The kinetic energy of boratabenzene from density matrices under an energy cap

Boratabenzene, C₅H₆B⁻, is the planar ring BH–CH–CH–CH–CH–CH, numbered 1 to 6 in that order. The ring atoms lie on a circle in the yz plane, with z pointing from its centre to B1 and numbers increasing from +z towards +y, and outside bonds are radial. Its bonds, and their symmetric copies, are B1–C2 = 1.52, C2–C3 = 1.40, C3–C4 = 1.41, B–H = 1.19 and C–H = 1.09 Å. Ĥ is the Coulomb Hamiltonian of 6 π electrons (36 more are frozen) in 6 orbitals: π₁² π₂² π₃² of Hartree–Fock (RHF) in cc-pVDZ, and the 3 virtual π combinations closest to the STO-3G space. Its rounded integrals define a finite-basis problem, not the continuum one. Energies are in mEh, with totals counted from E(RHF) = −217.524 Eh. The Fock levels are π₁ −270 (28% on C4), π₂ −132 (26% each on C3 and C5), π₃ −67 (32% on C4), π₄ 456 (26% each on C2 and C6), π₅ 481 (41% on B1) and π₆ 682 (29% on B1). Percentages are uncertified weights of orbitals on atoms and, below, of vectors in excitations i → a of the RHF determinant (only the largest are listed).

ψ is the lowest of 95 ¹A₁ states (in C₂v), and A is the kinetic energy, ½Σp² over the 6 active electrons (in Eh). Operators are projected on these states. Enclose ⟨A⟩ in ψ by semidefinite programs over the 204 elements of the one- and two-electron density matrices, given the electron number N, the spin S and an upper bound U on the energy. Bounds are rounded outwards. Widths are taken from the printed bounds; other table entries, intermediate steps and diagnostics use unrounded values.

The one-electron matrix of A has the rounded eigenvalues 0.698, 0.939, 0.985, 1.716, 1.997, 2.294. Filling the unrounded ones from either end with 3 pairs gives A₋ = 5.24 ≤ A ≤ A₊ = 12.02. Shell by shell, RHF gives 2×0.8473 (π₁) + 2×0.9852 (π₂) + 2×0.8851 (π₃) ≈ 5.435. Every state has ⟨O†O⟩ ≥ 0 for O ~ aa (D), a†a† (Q) and a†a (G), and ⟨O†O + OO†⟩ ≥ 0 for aaa (T1) and a†aa (T2). For O ~ a†a that keep its spin and spatial symmetry, the eigenstate ψ also obeys 7 Brillouin equations ⟨[Ĥ, O]⟩ = 0 (B) and, being the lowest, stability, ⟨[O†, [Ĥ, O]]⟩ ≥ 0 (St). So ⟨A⟩ lies between the extremes of A over all density matrices that pass these tests and have ⟨Ĥ⟩ ≤ U; no gap is needed. With U = −53.31, from full CI, verified dual solutions give these intervals, whose widths are in units of 0.130, the distance from RHF's 5.435 to the uncertified true 5.565:
conditions | largest block | seconds | energy ≥ | ⟨A⟩ | width
D and occupations ≤ 2 | 13 | 0.13 | −984 | [5.24, 10.12] | 38
DQ | 13 | 0.17 | −196 | [5.32, 8.83] | 27
DQG | 20 | 0.35 | −62.6 | [5.44, 5.78] | 2.6
DQG + B | 20 | 0.34 | −62.6 | [5.48, 5.75] | 2.1
DQG + T1 + T2 | 112 | 5.2 | −53.56 | [5.541, 5.593] | 0.40
DQG + T1 + T2 + B | 112 | 5.1 | −53.56 | [5.548, 5.587] | 0.30

B removes 21% of the DQG width. It cannot raise the energy bound, since the relaxed set is closed under orbital rotations. T1 and T2 take the distance from that bound to U from 9.29 to 0.25, for which a square-root law predicts a width of 0.34×√(0.25/9.29) ≈ 0.056; it is 0.052. Keeping occupations between 0 and 2, DQG + B gives [5.47, 5.83] without D, [5.47, 5.81] without Q and [5.42, 8.83] without G.

On states of this N and S, with the squares O†O sorted by O's spin, the DQG certificates read, with rounded multipliers, A − 5.44 ⪰ 0.00677(U − Ĥ) + squares, whose mean in ψ includes 38% from triplet G, 34% from singlet G and 13% from singlet D; and 5.78 − A ⪰ 0.0110(U − Ĥ) + squares, whose mean in ψ includes 34% from singlet G, 24% from singlet D and 23% from triplet G. DQG's extreme one-electron density matrices (uncertified) differ most in:
element | of A | at the minimum | in ψ | at the maximum
π₃–π₅ | 0.216 | −0.126 | −0.035 | 0.044
π₃–π₆ | 0.162 | −0.067 | −0.007 | 0.046
π₄ | 1.997 | 0.036 | 0.066 | 0.136
π₂ | 0.985 | 1.966 | 1.940 | 1.884
The minimum has |⟨[Ĥ, O]⟩| = 94 for the rotation of π₃ into π₅, and a violated doublet T2 condition, led by a†(π₂) a(π₁) a(π₄). The maximum has |⟨[Ĥ, O]⟩| = 76 for the rotation of π₃ into π₅, and a violated doublet T2 condition, led by a†(π₅) a(π₆) a(π₂).

Looser caps give these intervals, beside the extremes over genuine states under the same cap:
cap U | all ¹A₁ states (uncertified) | DQG | DQG + B | DQG + B + St
none | – | [5.24, 12.02] | [5.42, 11.46] | [5.42, 9.00]
0 (RHF) | [5.30, 6.05] | [5.29, 6.16] | [5.42, 6.11] | [5.42, 6.11]
−50.8 (CISD) | [5.49, 5.65] | [5.42, 5.81] | [5.47, 5.77] | [5.47, 5.77]
−53.31 (full CI) | [5.5623, 5.5678] | [5.44, 5.78] | [5.48, 5.75] | [5.48, 5.75]

With no cap, B and St leave 53% of DQG's interval, and B alone 89%. The RHF value, 5.4352, is first excluded by DQG, and DQG + T1 + T2 + B proves that correlation in this space raises ⟨A⟩ by 0.112 to 0.152 Eh.